Handy–Bessis bounds for the potential −0.5/r − 2r² + r³ (two dimensions, ℓ = 0)

A particle in two dimensions has H = ½p² + V(r), with V = −0.5/r − 2r² + r³ and ħ = m = 1. Its angular momentum is ℓ = 0. Bound the lowest level of this sector, E₀.

Bounds, including derived ones, are rounded outwards (lower ones down, upper ones up). Widths and widening factors come from the printed numbers.

The reduced radial function u obeys −0.5u″ + Uu = Eu, with U = −0.125r⁻² − 0.5r⁻¹ − 2r² + r³, and vanishes at the origin like √r. The lowest state has no node, so μₜ = ∫rᵗ Gu dr, with G = √r, are the moments of a positive measure. For a test function Gh, (H − E)Gh = GR with
  R = −0.5h″ − 0.5r⁻¹h′ + (r³ − 2r² − 0.5r⁻¹ − E)h.
At E = E₀, ∫GRu dr = 0. Taking h = rᵗ gives
  μₜ₊₃ − 2μₜ₊₂ − Eμₜ − 0.5μₜ₋₁ − 0.5t²μₜ₋₂ = 0
With μ₀ = 1, in terms of E, μ₁, μ₋₁ and μ₂,
  μ₃ = E + 0.5μ₋₁ + 2μ₂
  μ₄ = 0.5 + 2E + Eμ₁ + 1.5μ₋₁ + 4μ₂
  μ₅ = 3 + 4E + 0.5μ₁ + 2Eμ₁ + 3μ₋₁ + 8μ₂ + Eμ₂
  μ₆ = 6 + 8E + E² + 5.5μ₁ + 4Eμ₁ + 6μ₋₁ + 0.5Eμ₋₁ + 16.5μ₂ + 4Eμ₂

Their Hankel matrix must be positive, also when weighted by r⁻¹. For instance,
  μ₁μ₃ − μ₂² = Eμ₁ + 2μ₁μ₂ + 0.5μ₁μ₋₁ − μ₂² ≥ 0
  μ₂μ₄ − μ₃² = −E² + 0.5μ₂ − 2Eμ₂ − Eμ₋₁ + Eμ₁μ₂ − 0.5μ₂μ₋₁ − 0.25μ₋₁² ≥ 0
Where that fails, some h has R > 0, which the integral above forbids at E₀. At E = −1.3,
  h = r⁵ + 1000r⁴ − 5300r³ + 10000r² − 10700r + 10450
  h′ = 5r⁴ + 4000r³ − 15900r² + 20000r − 10700
  h″ = 20r³ + 12000r² − 31800r + 20000
  R = r⁸ + 998r⁷ − 7300r⁶ + 20601.3r⁵ − 29400.5r⁴ + 24447.5r³ − 13250r² + 4940r − 1065 + 125r⁻¹
R is positive for r > 0, with minimum 82 at r ≈ 0.866. As h > 0 too, the local energy E + R/h exceeds E, and E₀ > −1.3 (Barta).
At E = −0.4,
  h = r³ − 10r² + 40r − 48
  h′ = 3r² − 20r + 40
  h″ = 6r − 20
  R = r⁶ − 12r⁵ + 60r⁴ − 127.6r³ + 91.5r² + 16.5r − 19.2 + 4r⁻¹
R is positive for r > 0, with minimum 0.97 at r ≈ 1.97. Here h changes sign at r ≈ 2.00. Kept only where h < 0, so that hR < 0, the test function is a trial state of energy below E, so E₀ < −0.4.
The table has the best bounds found as more moments are used, each with an exactly checked h. Diagonalization guides the search for E. The interval's width is relative to the first excitation energy in this sector, E₁ − E₀ ≈ 1.93.

moments up to | matrix size | E₀ | width | seconds
r⁴ | 3 | none | — | 0.03
r⁶ | 4 | [−2.70, −0.63] | 1.1 | 0.05
r⁸ | 5 | [−1.26, −1.01] | 0.13 | 0.04
r¹⁰ | 6 | [−1.122, −1.04] | 0.042 | 0.04
r¹² | 7 | [−1.116, −1.098] | 0.0093 | 0.05
r¹⁴ | 8 | [−1.1047, −1.0995] | 0.0027 | 0.07
r¹⁶ | 9 | [−1.1047, −1.10353] | 6.1×10⁻⁴ | 0.08
r²⁰ | 11 | [−1.103775, −1.103722] | 2.7×10⁻⁵ | 0.1
r²⁴ | 13 | [−1.1037356, −1.1037334] | 1.1×10⁻⁶ | 0.2
r²⁸ | 15 | [−1.10373418, −1.10373410] | 4.1×10⁻⁸ | 0.2

With moments up to r⁸: leaving out the matrix weighted by r⁻¹ widens the interval to [−1.67, −1.01], by a factor of 2.6. Any positive factor may multiply both the measure and the test function, which changes the recursion. With moments up to r⁸, and factors scaled to the diagonalized state's size:

factor | E₀ | width
exp(−0.4r) | [−1.20, −0.93] | 0.14
exp(−r) | [−1.16, −0.84] | 0.17
exp(−3r) | [−1.24, −0.94] | 0.16
exp(−0.2r²) | [−1.131, −1.03] | 0.052
exp(−0.5r²) | [−1.18, −1.068] | 0.058
exp(−r²) | [−1.129, −1.03] | 0.051

With the factor exp(−r²),
  R = −0.5h″ + (2r − 0.5r⁻¹)h′ + (r³ − 4r² + 2 − 0.5r⁻¹ − E)h
  μₜ₊₃ − 4μₜ₊₂ + [2(t + 1) − E]μₜ − 0.5μₜ₋₁ − 0.5t²μₜ₋₂ = 0
At E = −1.14,
  h = r⁵ + 10r⁴ − 22r³ + 42r² − 24.8r + 24.6
  h′ = 5r⁴ + 40r³ − 66r² + 84r − 24.8
  h″ = 20r³ + 120r² − 132r + 84
  R = r⁸ + 6r⁷ − 62r⁶ + 143.14r⁵ − 81.9r⁴ − 94.78r³ + 132.48r² − 49.472r + 5.644 + 0.1r⁻¹
R is positive for r > 0, with minimum 0.078 at r ≈ 1.09. Also h > 0, so E₀ > −1.14.
At E = −1.097,
  h = r⁷ − 6.6r⁶ + 16r⁵ − 30r⁴ + 32.3r³ − 42r² + 23.1r − 23.26
  h′ = 7r⁶ − 39.6r⁵ + 80r⁴ − 120r³ + 96.9r² − 84r + 23.1
  h″ = 42r⁵ − 198r⁴ + 320r³ − 360r² + 193.8r − 84
  R = r¹⁰ − 10.6r⁹ + 42.4r⁸ − 76.903r⁷ + 52.1598r⁶ + 17.152r⁵ − 31.01r⁴ − 6.8269r³ + 18.816r² − 6.6093r + 0.41378 + 0.08r⁻¹
R is positive for r > 0, with minimum 0.018 at r ≈ 0.323. Here h changes sign at r ≈ 4.17, so E₀ < −1.097.

moments up to | E₀ with this factor | width | seconds
r⁴ | ≤ 0.28 | — | 0.02
r⁶ | [−2.34, −0.77] | 0.81 | 0.04
r⁸ | [−1.129, −1.03] | 0.051 | 0.04
r¹⁰ | [−1.113, −1.0992] | 0.0072 | 0.04
r¹² | [−1.1049, −1.10362] | 6.6×10⁻⁴ | 0.06
r¹⁴ | [−1.103760, −1.10366] | 5.2×10⁻⁵ | 0.07
r¹⁶ | [−1.1037371, −1.103726] | 5.8×10⁻⁶ | 0.09
r²⁰ | [−1.10373415, −1.10373404] | 5.7×10⁻⁸ | 0.1

Together, these bounds put E₀ in [−1.10373415, −1.10373410].

Let E* be the lowest level for ℓ = 1. With test functions r^(3/2) exp(−r²) h,
  R = −0.5h″ + (2r − 1.5r⁻¹)h′ + (r³ − 4r² + 4 − 0.5r⁻¹ − E)h
  μₜ₊₃ − 4μₜ₊₂ + [2(t + 2) − E]μₜ − 0.5μₜ₋₁ − 0.5t(t + 2)μₜ₋₂ = 0
  μ₃ = −4 + E + 0.5μ₋₁ + 4μ₂
  μ₄ = −15.5 + 4E − 6μ₁ + Eμ₁ + 3.5μ₋₁ + 16μ₂
  μ₅ = −58 + 16E − 23.5μ₁ + 4Eμ₁ + 14μ₋₁ + 56μ₂ + Eμ₂
At E = −0.195,
  h = r⁵ + 10r⁴ − 18r³ + 40r² − 16.9r + 25.7
  h′ = 5r⁴ + 40r³ − 54r² + 80r − 16.9
  h″ = 20r³ + 120r² − 108r + 80
  R = r⁸ + 6r⁷ − 58r⁶ + 126.195r⁵ − 55.45r⁴ − 112.71r³ + 114r² + 10.3045r − 43.7385 + 12.5r⁻¹
R is positive for r > 0, with minimum 0.021 at r ≈ 1.12. Also h > 0, so E* > −0.195.
At E = 0,
  h = r⁵ − 5r⁴ + 4r³ − 4r² − r − 4.3
  h′ = 5r⁴ − 20r³ + 12r² − 8r − 1
  h″ = 20r³ − 60r² + 24r − 8
  R = r⁸ − 9r⁷ + 24r⁶ − 6r⁵ − 45.5r⁴ + 24.7r³ + 43.2r² − 34r − 0.7 + 3.65r⁻¹
R is positive for r > 0, with minimum 0.29 at r ≈ 1.40. Here h changes sign at r ≈ 4.31, so E* < 0.
Moments up to r²⁰ put E* in [−0.17925806, −0.17925794], and E* − E₀ in [0.92447604, 0.92447621].